Two atoms in a one-dimensional trap with a point barrier

Atoms A and B of masses 4 and 3 move on a continuous line, each in a harmonic trap with ħ = ω = 1, at whose centre sits a fixed point barrier C. Pairs repel by gδ(x − x′), with g(AB) = 3, g(AC) = 1 and g(BC) = 2. E is the second level of even parity.

Bounds are rounded outwards (lower ones down, upper ones up). Gaps come from the printed numbers.

In mass-scaled coordinates this is a plane oscillator, where a pair of reduced mass μ makes a δ line of strength γ = g√μ: 3√(12/7) = 3.9279 for AB, 1√4 = 2.0000 for AC and 2√3 = 3.4641 for BC. Each ordering fills a wedge of angle φ, with cos²φ = (12/7) × 4/4² = 3/7 (49.11°) for BAC, cos²φ = (12/7) × 3/3² = 4/7 (40.89°) for ABC and φ = 90° for ACB. Free levels are 1, 3, 3, 3, 5, 5, 5, 5, …, and hard cores on all three pairs give 1 + 180°/49.11° in BAC, so 3 ≤ E ≤ 4.666.

In the free states with (2, 0), (1, 1) and (0, 2) quanta along and across AB, √π V = 3.9279 × [[1, 0, 0], [0, 0, 0], [0, 0, 1/2]] + 2.0000 × [[17/49, 0.1000, 18/49], [0.1000, 36/49, 0.2499], [18/49, 0.2499, 41/98]] + 3.4641 × [[41/98, −0.2499, 18/49], [−0.2499, 36/49, −0.1000], [18/49, −0.1000, 17/49]] ≈ [[6.071, −0.666, 2.007], [−0.666, 4.014, 0.153], [2.007, 0.153, 4.003]], with eigenvalues 2.611, 4.110 and 7.367, so first order estimates 3 + 2.611/√π = 4.473.

Weinstein weakens each line by letting it act on only n Hermite modes. With G their free resolvent, each negative eigenvalue of 1/γ + G(ε) is a level lifted above ε. Take ε = 3.13 and the mode exp(−x²/2), which leaves 2.63 for the motion across. On one line G = Γ(−1.065)/2Γ(−0.565) = −2.0879. Between lines √π G = Σⱼ C(2j, j) 4⁻ʲ cos²ʲφ/(2j + 1 − ε):
AB and AC: −1/2.13 − (3/14)/0.13 + (27/392)/1.87 + (135/5488)/3.87 + 0.00922/5.87 + …, so the whole series gives G = −1.1692
AB and BC: −1/2.13 − (2/7)/0.13 + (6/49)/1.87 + (20/343)/3.87 + (10/343)/5.87 + …, so G = −1.4547
AC and BC: −1/2.13, so G = −0.2649.
On AB, AC and BC, 1/γ + G = [[0.2546 − 2.0879, −1.1692, −1.4547], [−1.1692, 0.5000 − 2.0879, −0.2649], [−1.4547, −0.2649, 0.2887 − 2.0879]], with eigenvalues −3.77, −1.41 and −0.036. Of four free levels under 3.13, one can stay, so E ≥ 3.13. At 3.18, [[−1.220, −0.904, −1.103], [−0.904, −0.975, −0.259], [−1.103, −0.259, −1.186]] lifts two of four, too few.

Rayleigh–Ritz with polynomials in each wedge's polar coordinates gives upper bounds. Gaps are relative to the shift from 3, about 0.855.
n | trial functions | lower | upper | gap | time
1 | hard cores | 3.13 | 4.67 | 180% | 0.12 s
2 | 19 | 3.853 | 3.923 | 8.2% | 0.13 s
4 | 61 | 3.85458 | 3.85509 | 0.060% | 0.16 s
8 | 127 | 3.85487 | 3.85501 | 0.016% | 0.23 s
16 | 271 | 3.854960 | 3.855003 | 0.0050% | 0.47 s
32 | 433 | 3.854988 | 3.855003 | 0.0018% | 1.3 s
So 3.854988 ≤ E ≤ 3.855003. Eight modes give 3.000 without AB (whose trial ⟨V⟩ is 0.222), 3.424 without AC (whose trial ⟨V⟩ is 0.268) and 3.486 without BC (whose trial ⟨V⟩ is 0.006).

The same methods enclose the other low levels of this symmetry.
level | free | bounds (lower at n = 8) | all cores hard
lowest | 1 | [2.5942, 2.5954] | 1 + 180°/90.00° ≈ 3.000 in ACB
third | 3 | [4.35165, 4.35197] | 3 + 180°/90.00° ≈ 5.000 in ACB
fourth | 3 | [4.5223, 4.5257] | 1 + 360°/90.00° ≈ 5.000 in ACB
fifth | 5 | [5.059713, 5.059719] | 1 + 180°/40.89° ≈ 5.402 in ABC
sixth | 5 | [5.77806, 5.77845] | 3 + 180°/49.11° ≈ 6.665 in BAC

Scaling all couplings:
g(AB), g(AC), g(BC) | lower at n = 16 | upper
0.3, 0.1, 0.2 | 3.1354511 | 3.1354525
1.5, 0.5, 1 | 3.535372 | 3.535405
6, 2, 4 | 4.180678 | 4.180700
30, 10, 20 | 4.5662317 | 4.5662324